Bounding an observable with 2-RDM conditions: 6 electrons in 5 orbitals of silylamine

Silylamine (H₅NSi, SMILES N[SiH3]). Bond lengths in Å: N–Si 1.72; N–H3 1.01. We keep 6 electrons in 5 atom-centred combinations of RHF/6-31G orbitals, and freeze the other 20. They are 1 = sp(N→H3), 2 = s(H3), 3 = sp(N→Si), 4 = sp(Si→N), 5 = sp(N).

H = Σ h_pq E_pq + ½ Σ (pq|rs)(E_pq E_rs − δ_qr E_ps), where E_pq = a_p†a_q + b_p†b_q, and a and b annihilate up and down electrons. Our bounds are for this finite model, defined by these rounded integrals, with h_pq = h_qp, (pq|rs) = (qp|rs) = (rs|pq) and all others zero. Repulsion integrals under 6 were replaced by their mean field. All energies are in millihartree.
h11 = −3557, h22 = −2336, h33 = −3520, h44 = −1857, h55 = −3105, h12 = −411, h13 = −150, h14 = −113, h15 = −67, h23 = −125, h24 = −88, h25 = −48, h34 = −416, h35 = −94, h45 = −64
(11|11) = 922, (11|22) = 522, (11|33) = 696, (11|44) = 321, (11|55) = 640, (22|22) = 805, (22|33) = 379, (22|44) = 235, (22|55) = 381, (33|33) = 865, (33|44) = 397, (33|55) = 612, (44|44) = 427, (44|55) = 318, (55|55) = 646
(12|12) = 16, (13|13) = 64, (14|14) = 7, (15|15) = 59, (23|23) = 7, (25|25) = 7, (34|34) = 18, (35|35) = 60, (45|45) = 12
(11|13) = 29, (11|14) = 34, (11|15) = 23, (11|23) = 16, (11|35) = −8, (11|45) = 10, (22|12) = 30, (22|13) = 24, (22|14) = 22, (22|15) = 12, (22|23) = −18, (22|25) = −18, (22|34) = 10, (22|35) = −13, (33|12) = −27, (33|13) = 12, (33|14) = 11, (33|15) = −20, (33|23) = 36, (33|25) = 10, (33|34) = 26, (33|35) = 20, (44|14) = −8, (44|15) = −11, (44|23) = 13, (44|24) = −6, (44|34) = 29, (44|35) = 6, (44|45) = −9, (55|12) = −14, (55|13) = −7, (55|14) = 18, (55|15) = 29, (55|23) = 20, (55|25) = 12, (55|34) = 13, (55|35) = 37, (55|45) = 19
(12|13) = 8, (13|23) = −7, (13|25) = −6, (13|35) = −13, (15|35) = 15, (15|45) = 9, (25|35) = 7, (35|45) = 10

We want two-sided bounds on A = E42, the bond order between s(H3) and sp(Si→N), in the lowest singlet. Which conditions matter for it? The variational 2-RDM (two-electron reduced density matrix) lower bound, or bootstrap, is a semidefinite program. Its unknowns are the one- and two-body moments (expectation values), and it minimizes ⟨H⟩ under conditions that the true state meets. The moments that it finds, the minimizer, need not be those of any state. They can be taken real, and averaged over spin rotations. We start with the sum rules ⟨N⟩ = 6, ⟨E_pq N⟩ = 6⟨E_pq⟩ and ⟨S²⟩ = 0, and with ⟨O†O⟩ ≥ 0 for every O that removes two electrons (the P condition), adds two (Q) or moves one (G). To bound A, we minimize ⟨A⟩ or ⟨−A⟩ instead, with the ceiling ⟨H⟩ ≤ −12021.01, which is just above the energy of the trial state. At each step we try further conditions, going on to larger ones, up to a limit, if none gains much. We shortlist them by their results, and from that list keep the cheapest that narrows the range at least half as much as the best. Tables also give the gain in the energy bound.

For orbital 1, say, α1 = a1†a1, β1 = b1†b1, α1′ = 1 − α1, n1 = E11, q1 = n1 − 1, S1 is its spin, and s1 projects on single occupation. A configuration lists the number of electrons in each orbital. We compare with a trial state, here the lowest singlet eigenvector, at −12021.014. Its main configurations, with their weights rounded down, are 11202 26.3%, 11112 25.8%, 20112 16.7%, 20202 13.7%, 02202 6.0%, 02112 4.5%. Numbers are computed in floating point unless they are called proved. Proved bounds are rounded outwards. Unproved energies and gains can be off by 1 in their last digit, as we round them so that they add up. Working uses the printed numbers, an expectation value given without working uses the unrounded moments, and a 0 may be a small number rounded.

The trial state has ⟨A⟩ = 0.0046. Adding λA to H, made Hermitian, would change its energy by λ⟨A⟩ − ½χλ² to second order, with χ = 0.496 per hartree. So actual states with a small extra energy g can shift ⟨A⟩ by about √(2χg). P, Q and G bound the energy by −12021.818, which is g = 0.808 below the ceiling, and that suggests a range of ±0.0283. Diagonalizing H + λA for all λ shows that actual singlet states within that g shift it by −0.0283 and +0.0283 at most.

Step 1. The range is −0.0236 to 0.0331, a width of 0.0567. We always look at the end that is further from the trial state's value. Here that is the upper end, the minimizer of ⟨−A⟩. We show a few of the moments, rounded, in units of 10⁻⁴. We mostly pick ones that differ a lot from the trial state's, or that A or a test below depends on.
moment | meaning | trial state | minimizer
S1·S3 | spin correlation of sp(N→H3) and sp(N→Si) | 62 | 79
S1·S4 | spin correlation of sp(N→H3) and sp(Si→N) | −67 | −88
S2·S3 | spin correlation of s(H3) and sp(N→Si) | −66 | −84
S2·S4 | spin correlation of s(H3) and sp(Si→N) | 63 | 80
E31 | an electron from sp(N→H3) to sp(N→Si) | −33 | −315
E41 | an electron from sp(N→H3) to sp(Si→N) | −3 | 148
E42 | an electron from s(H3) to sp(Si→N) | 46 | 331
Against the trial state, the minimizer changes the terms of H that move no electrons by −1.72. Among the others, it saves most on moving an electron from s(H3) to sp(Si→N) (−5.10).

In the first two steps we search separately for broken equations ⟨[H, E_pq]⟩ = 0, and may reserve a numbered test for one of them, even if other kinds of test promise more. To find the other numbered tests, we scan thousands of simple inequalities at the minimizer, and pick a few that it breaks, favouring short ones with a large estimated gain.

(1) An eigenstate's energy doesn't change to first order when sp(Si→N) is rotated into sp(N→H3), so ⟨[H, E14]⟩ = 0. We write out the commutator's largest terms, with the moments as plain numbers, and add the others last.
⟨[H, E14]⟩ = ⟨−114 E43 + 94 E21 − 21 + 34 s1 + 29 E13E41 − 40 q4 − 436 E42 + …⟩ = −114(0.9038) + 94(0.9553) − 21 + 34(0.559) + 29(−0.5515) − 40(−0.3985) − 436(0.0331) + 2.46 ≈ −27.25, which is impossible.

Erdahl's T1 condition is ⟨O†O + OO†⟩ ≥ 0 for any sum O of products of three annihilators. The three-body terms cancel. T2 is like T1, but for products of a creator followed by two annihilators. Braces limit O to some orbitals. We can ask that a few orbitals have a positive reduced density matrix, with only the electron numbers and spins that the other orbitals can complete. Its higher moments are new unknowns, shared with any other condition on those orbitals. The Brillouin conditions are ⟨[H, E_pq]⟩ = 0, which holds in any eigenstate.
A condition's cost is its number of Lagrange multipliers: one for an equation or inequality, and r(r + 1)/2 for each spin block with r rows, which makes 1000 for P, Q and G.
To search for good orbitals for a type of condition, we estimate the gains of many choices for the end that we look at, solve with up to three of the most promising, and list the best for that end. Other candidates may just take the orbitals of a numbered test. In all we solve with 11 conditions, and list 5.
condition | cost | energy gain | least ⟨A⟩ | greatest ⟨A⟩ | width
(1) alone | 1 | 0.000 | −0.0037 | 0.0133 | 0.0170
Brillouin conditions | 10 | 0.000 | 0.0007 | 0.0091 | 0.0084
T1 on {1,2,3} | 37 | 0.010 | −0.0234 | 0.0330 | 0.0564
T2 on {1,2} | 39 | 0.000 | −0.0236 | 0.0331 | 0.0567
density matrix of {2,3,4} | 91 | 0.248 | −0.0189 | 0.0284 | 0.0473
The Brillouin conditions close 0% of the energy gap, but 85% of the range. We keep (1) alone.

Step 2. We look at the upper end, the minimizer of ⟨−A⟩.
moment | meaning | trial state | minimizer
S1·S3 | spin correlation of sp(N→H3) and sp(N→Si) | 62 | 89
S1·S4 | spin correlation of sp(N→H3) and sp(Si→N) | −67 | −95
E31 | an electron from sp(N→H3) to sp(N→Si) | −33 | −135
E32 | an electron from s(H3) to sp(N→Si) | 73 | 179
E42 | an electron from s(H3) to sp(Si→N) | 46 | 133

(2) An eigenstate's energy doesn't change to first order when s(H3) is rotated into sp(N→Si), so ⟨[H, E32]⟩ = 0.
⟨[H, E32]⟩ = ⟨−138 E21 + 88 E43 − 27 + 58 q3 + 36 s3 − 851 E32 − 58 q2 + …⟩ = −138(0.9551) + 88(0.9012) − 27 + 58(0.4051) + 36(0.4707) − 851(0.0179) − 58(−0.22) + 27.63 ≈ −13.9, which is impossible.

Three sets in braces give the orbitals for each of O's three factors. Doublet or quartet limits O to that spin. A triangle inequality says that the probabilities of an occupation pattern on three spin orbitals and of its opposite have a nonnegative sum. The stability condition is ⟨[O†, [H, O]]⟩ ≥ 0 for every combination O of the E_pq, which keeps N and S and so can't lower the energy.
We solve with 12 conditions, and list 7.
condition | cost | energy gain | least ⟨A⟩ | greatest ⟨A⟩ | width
(2) alone | 1 | 0.000 | −0.0010 | 0.0110 | 0.0120
Brillouin conditions | 10 | 0.000 | 0.0007 | 0.0091 | 0.0084
quartet T2 on {1,2,3} | 45 | 0.093 | −0.0032 | 0.0128 | 0.0160
T1 on {2}{1,2,3}{2,3,4} | 61 | 0.047 | −0.0034 | 0.0130 | 0.0164
density matrix of {1,2,3} | 91 | 0.245 | −0.0024 | 0.0115 | 0.0139
all triangle inequalities | 240 | 0.000 | −0.0037 | 0.0133 | 0.0170
stability condition | 325 | 0.000 | −0.0037 | 0.0133 | 0.0170
We keep (2) alone.

Step 3. We look at the upper end, the minimizer of ⟨−A⟩. The unit is now 10⁻⁵.
moment | meaning | trial state | minimizer
s3 | sp(N→Si) singly occupied | 47238 | 46787
S1·S3 | spin correlation of sp(N→H3) and sp(N→Si) | 622 | 955
S1·S4 | spin correlation of sp(N→H3) and sp(Si→N) | −668 | −989
E35 | an electron from sp(N) to sp(N→Si) | −252 | 848
E42 | an electron from s(H3) to sp(Si→N) | 457 | 1102

(3) This tests the amplitude for moving a pair from sp(N→H3) to s(H3) with the T2 operators u = b3†a3a4, v = b1†a2a4 and w = b2†a1a4, writing (u,v) for ⟨u†v + vu†⟩.
(u,u) = ⟨α3β3′α4 + α3′β3α4′⟩ = ⟨β3 − α3β3 + α3α4 − β3α4⟩ = 70586 − 47193 + 62 − 23449 = 6
(v,v) = ⟨β1′α2α4 + β1α2′α4′⟩ = ⟨β1 − β1α2 − β1α4 + α2α4⟩ = 60976 − 28077 − 19074 + 11052 = 24877
(w,w) = ⟨α1β2′α4 + α1′β2α4′⟩ = ⟨β2 − α1β2 + α1α4 − β2α4⟩ = 39077 − 28077 + 18415 − 10424 = 18991
(u,v) = ⟨−a2†b3†b1a3⟩ = −188
(u,w) = ⟨−a3†b2†b3a1⟩ = −188
(v,w) = ⟨−a2†b2†b1a1⟩ = −18844
For O = 17u + v + w, (O,O) = 289(6) + 24877 + 18991 + 34(−188) + 34(−188) + 2(−18844) = −4870, which is impossible. The trial state gives 6818.

T2′ extends T2 by letting each of its two squares add its own single annihilators, on any of the same orbitals, to O.
We solve with 13 conditions, and list 7.
condition | cost | energy gain | least ⟨A⟩ | greatest ⟨A⟩ | width
(3) with any coefficients | 6 | 0.014 | −0.0010 | 0.0109 | 0.0119
Brillouin conditions | 10 | 0.000 | 0.0007 | 0.0091 | 0.0084
T1 on {1,2,5} | 37 | 0.017 | −0.0010 | 0.0110 | 0.0120
T2 on {1,2} | 39 | 0.000 | −0.0010 | 0.0110 | 0.0120
quartet T1 | 55 | 0.000 | −0.0010 | 0.0110 | 0.0120
T2′ on {2,3}†{3}{4} | 58 | 0.000 | −0.0010 | 0.0110 | 0.0120
all triangle inequalities | 240 | 0.000 | −0.0010 | 0.0110 | 0.0120
We keep the Brillouin conditions.

Step 4. We look at the upper end, the minimizer of ⟨−A⟩.
moment | meaning | trial state | minimizer
S1·S2 | spin correlation of sp(N→H3) and s(H3) | −41674 | −42033
S1·S3 | spin correlation of sp(N→H3) and sp(N→Si) | 622 | 1053
S1·S4 | spin correlation of sp(N→H3) and sp(Si→N) | −668 | −1086
E42 | an electron from s(H3) to sp(Si→N) | 457 | 905
E14E25 | electrons from sp(Si→N) to sp(N→H3) and from sp(N) to s(H3) | 15 | −280

(4) This tests the amplitude for moving a pair from sp(N) to sp(N→H3) with the T2 operators u = b5†a1a2, v = b5†a4a5 and w = b1†a2a5.
(u,u) = ⟨α1α2β5′ + α1′α2′β5⟩ = ⟨1 − α1 − α2 − β5′ + α1α2 + α1β5′ + α2β5′⟩ = 100000 − 61048 − 39020 − 118 + 70 + 85 + 79 = 48
(v,v) = ⟨α4α5β5′ + α4′α5′β5⟩ = ⟨α5′ − α4α5′ + α4β5′ − α5′β5′⟩ = 118 − 80 + 77 − 101 = 14
(w,w) = ⟨β1′α2α5 + β1α2′α5′⟩ = ⟨α2 − β1α2 + β1α5′ − α2α5′⟩ = 39020 − 28092 + 85 − 85 = 10928
(u,v) = ⟨a1†a2†a5a4⟩ = −5
(u,w) = ⟨a1†b1†b5a5⟩ = −807
(v,w) = ⟨−a4†b1†b5a2⟩ = −101
For O = 13u + 6v + w, (O,O) = 169(48) + 36(14) + 10928 + 156(−5) + 26(−807) + 12(−101) = −3430, which is impossible. The trial state gives 5414.

We solve with 12 conditions, and list 8.
condition | cost | energy gain | least ⟨A⟩ | greatest ⟨A⟩ | width
(4) with any coefficients | 6 | 0.000 | 0.0007 | 0.0090 | 0.0083
T2 on {1,2} | 39 | 0.000 | 0.0007 | 0.0091 | 0.0084
T2 on {1,5}†{2,5}{1,2,4} | 308 | 0.002 | 0.0008 | 0.0089 | 0.0081
stability condition | 325 | 0.000 | 0.0007 | 0.0091 | 0.0084
density matrices of {1,2,3}, {1,2,4}, {1,3,4} and {2,3,4} | 364 | 0.522 | 0.0028 | 0.0070 | 0.0042
T2 on {1,2}†{1,2,4}{2,3,4} | 484 | 0.247 | 0.0016 | 0.0080 | 0.0064
quartet T2 on {1,3,4,5}†{1,3,4,5}{2,3,4,5} | 820 | 0.664 | 0.0031 | 0.0062 | 0.0031
all of T1 | 875 | 0.683 | 0.0033 | 0.0062 | 0.0029
We keep the density matrices of {1,2,3}, {1,2,4}, {1,3,4} and {2,3,4}.

Step 5. We look at the upper end, the minimizer of ⟨−A⟩. The unit is now 10⁻⁴.
moment | meaning | trial state | minimizer
S1·S3 | spin correlation of sp(N→H3) and sp(N→Si) | 62 | 79
S1·S4 | spin correlation of sp(N→H3) and sp(Si→N) | −67 | −85
S2·S3 | spin correlation of s(H3) and sp(N→Si) | −66 | −84
E42 | an electron from s(H3) to sp(Si→N) | 46 | 70
E35² | a pair from sp(N) to sp(N→Si) | −64 | −91

We solve with 10 conditions, and list 5.
condition | cost | energy gain | least ⟨A⟩ | greatest ⟨A⟩ | width
T1 on {1,2,3,4} | 220 | 0.059 | 0.0030 | 0.0067 | 0.0037
all triangle inequalities | 240 | 0.000 | 0.0028 | 0.0070 | 0.0042
quartet T2 on {1,2,3,4,5}†{1,3,4}{2,3,4} | 465 | 0.147 | 0.0032 | 0.0061 | 0.0029
density matrix of {1,3,4,5} | 475 | 0.183 | 0.0034 | 0.0060 | 0.0026
T2′ on {2,3,5}†{2,4}{1,2,4} | 640 | 0.061 | 0.0029 | 0.0067 | 0.0038
We keep quartet T2 on {1,2,3,4,5}†{1,3,4}{2,3,4}.

Step 6. We look at the upper end, the minimizer of ⟨−A⟩. The unit is now 10⁻⁵.
moment | meaning | trial state | minimizer
S1·S3 | spin correlation of sp(N→H3) and sp(N→Si) | 622 | 723
S1·S4 | spin correlation of sp(N→H3) and sp(Si→N) | −668 | −772
S2·S3 | spin correlation of s(H3) and sp(N→Si) | −660 | −766
E42 | an electron from s(H3) to sp(Si→N) | 457 | 606
E15E35 | electrons from sp(N) to sp(N→H3) and from sp(N) to sp(N→Si) | −2 | −220

We solve with 25 conditions, and list 10. From a long list like this one we also drop some at random, but never the best of all for that end.
condition | cost | energy gain | least ⟨A⟩ | greatest ⟨A⟩ | width
T1 on {1,2,3,5} | 220 | 0.000 | 0.0032 | 0.0061 | 0.0029
quartet T2 on {1,2,4,5} | 300 | 0.011 | 0.0032 | 0.0060 | 0.0028
density matrices of {1,2,5}, {1,3,5}, {1,4,5} and {2,3,5} | 364 | 0.009 | 0.0032 | 0.0060 | 0.0028
T2 on {1,2,3} | 423 | 0.000 | 0.0032 | 0.0061 | 0.0029
all of T1 | 875 | 0.053 | 0.0035 | 0.0057 | 0.0022
quartet T2 | 1275 | 0.068 | 0.0036 | 0.0056 | 0.0020
T2 on {1,2,4,5} | 2380 | 0.011 | 0.0032 | 0.0060 | 0.0028
T2 on {1,2,5}†{1,2,3,4}{2,3,4,5} | 2880 | 0.015 | 0.0033 | 0.0060 | 0.0027
T2′ on {1,2,4,5} | 2928 | 0.032 | 0.0033 | 0.0058 | 0.0025
T2′ on {1,3,4,5}†{1,2,3,5}{1,2,3,4,5} | 6491 | 0.119 | 0.0040 | 0.0051 | 0.0011
We keep quartet T2.

For comparison, we add whole conditions to P, Q and G in place of ours.
condition | cost | energy gap | width | width with the Brillouin conditions too
all of T1 | 875 | 0.121 | 0.0223 | 0.0029
all of T2′ | 10455 | 0.002 | 0.0051 | 0.0006

For the conditions that we kept, the Lagrange multipliers write A and −A as constants plus terms with nonnegative expectation values (sum-of-squares certificates, too long to print). Rounding them and the trial state, checking in exact arithmetic and rounding the result outwards proves 0.0035 ≤ ⟨A⟩ ≤ 0.0057.